The bottom of a frustrated band on an infinite decorated chain of four sites per cell

The operator cᵢ† puts a particle on site i. H is the sum of h over all shifts of the site numbers by multiples of 4. Enclose the lowest one-particle energy E₀ for
  (a) h = (−2c₁†c₂ + 2c₁†c₃ + c₁†c₄ + c₂†c₃ + c₂†c₄ + c₃†c₄ + 2c₃†c₆ − 2c₄†c₆ + h.c.) − c₁†c₁ + c₂†c₂ − c₃†c₃ + 2c₄†c₄
  (b) h = (2c₁†c₂ − c₁†c₃ − c₁†c₄ + 2c₂†c₃ + 2c₂†c₄ + 2c₃†c₄ − c₃†c₆ − c₄†c₆ + h.c.) + c₃†c₃ + c₄†c₄
  (c) h = (c₁†c₂ − 2c₁†c₃ − 2c₁†c₄ − 2c₂†c₃ − 2c₂†c₄ + c₃†c₄ − c₃†c₆ − c₄†c₆ + h.c.) + c₁†c₁ + 2c₂†c₂
  (d) h = (c₁†c₂ + c₁†c₃ + c₁†c₄ + c₂†c₃ + c₂†c₄ + c₃†c₄ + c₃†c₆ + c₄†c₆ + h.c.) − c₁†c₁ + c₂†c₂ + c₃†c₃ + c₄†c₄

Bounds are rounded outwards (lower ones down, upper ones up). Percentages come from the rounded numbers as printed.

(a) For amplitudes that gain a phase z = exp(ik) per cell, H becomes
  [−1, −2, 2, 1]
  [−2, 1, 1 + 2z⁻¹, 1 − 2z⁻¹]
  [2, 1 + 2z, −1, 1]
  [1, 1 − 2z, 1, 2]
Making every hopping negative can only lower E₀, as replacing ψ by |ψ| shows. The least ratio Hψ/ψ of any positive ψ is then a lower bound (Barta). With all hoppings negative and z = 1, (8, 8, 9, 5) goes to (−47, −50, −54, −31), so E₀ ≥ −25/4 = −6.25.

With the true signs, and x = cos k in [−1, 1], the leading minors of H + 5.2 are
  4.2
  22.04
  −32.8x + 38.768 ≥ 5.968, least at x = 1
  −152x + 174.6496 ≥ 22.6496, least at x = 1
The last is never negative and the others are positive, so by Sylvester's criterion E₀ ≥ −5.2. But det(H + 5.1) = −150x + 138.3411 is −11.6589 at x = 1, so a level lies below −5.1.

Hence −5.2 ≤ E₀ ≤ −5.1, a gap of 1.9% of the upper bound's depth below the spectrum's mean (at 1/4). Numerically (uncertified) E₀ ≈ −5.1350, so the lower bound has 65% of the slack.

(b) Now H(z) is
  [0, 2, −1, −1]
  [2, 0, 2 − z⁻¹, 2 − z⁻¹]
  [−1, 2 − z, 1, 2]
  [−1, 2 − z, 2, 1]
With all hoppings negative and z = 1, (5, 8, 6, 6) goes to (−28, −46, −35, −35), so E₀ ≥ −35/6 ≥ −5.84.

With the true signs, the leading minors of H + 4.4 are
  4.4
  15.36
  21.6x + 48.544 ≥ 26.944, least at x = −1
  146.88x + 152.5376 ≥ 5.6576, least at x = −1
So E₀ ≥ −4.4. But det(H + 4.3) = 139.92x + 125.9841 is −13.9359 at x = −1, so a level lies below −4.3.

Hence −4.4 ≤ E₀ ≤ −4.3, a gap of 2.1% of the upper bound's depth below the spectrum's mean (at 1/2). Numerically E₀ ≈ −4.3723, so the upper bound has 72% of the slack.

(c) Now H(z) is
  [1, 1, −2, −2]
  [1, 2, −2 − z⁻¹, −2 − z⁻¹]
  [−2, −2 − z, 0, 1]
  [−2, −2 − z, 1, 0]
With all hoppings negative and z = 1, (7, 9, 9, 9) goes to (−38, −43, −50, −50), so E₀ ≥ −50/9 ≥ −5.56.

With the true signs, the leading minors of H + 3.4 are
  4.4
  22.76
  −13.6x + 41.784 ≥ 28.184, least at x = 1
  −65.28x + 69.4656 ≥ 4.1856, least at x = 1
So E₀ ≥ −3.4. But det(H + 3.3) = −60.72x + 55.8831 is −4.8369 at x = 1, so a level lies below −3.3.

Hence −3.4 ≤ E₀ ≤ −3.3, a gap of 2.5% of the upper bound's depth below the spectrum's mean (at 3/4). Numerically E₀ ≈ −3.3556, so the upper bound has 56% of the slack.

(d) Now H(z) is
  [−1, 1, 1, 1]
  [1, 1, 1 + z⁻¹, 1 + z⁻¹]
  [1, 1 + z, 1, 1]
  [1, 1 + z, 1, 1]
With all hoppings negative and z = 1, (9, 8, 7, 7) goes to (−31, −29, −25, −25), so E₀ ≥ −29/8 ≥ −3.63.

With the true signs, the leading minors of H + 1.9 are
  0.9
  1.61
  0.2x + 1.969 ≥ 1.769, least at x = −1
  0.76x + 1.6701 ≥ 0.9101, least at x = −1
So E₀ ≥ −1.9. But det(H + 1.8) = 1.44x − 0.1584 is −1.5984 at x = −1, so a level lies below −1.8.

Hence −1.9 ≤ E₀ ≤ −1.8, a gap of 4.3% of the upper bound's depth below the spectrum's mean (at 1/2). Numerically E₀ ≈ −1.8662, so the upper bound has 66% of the slack.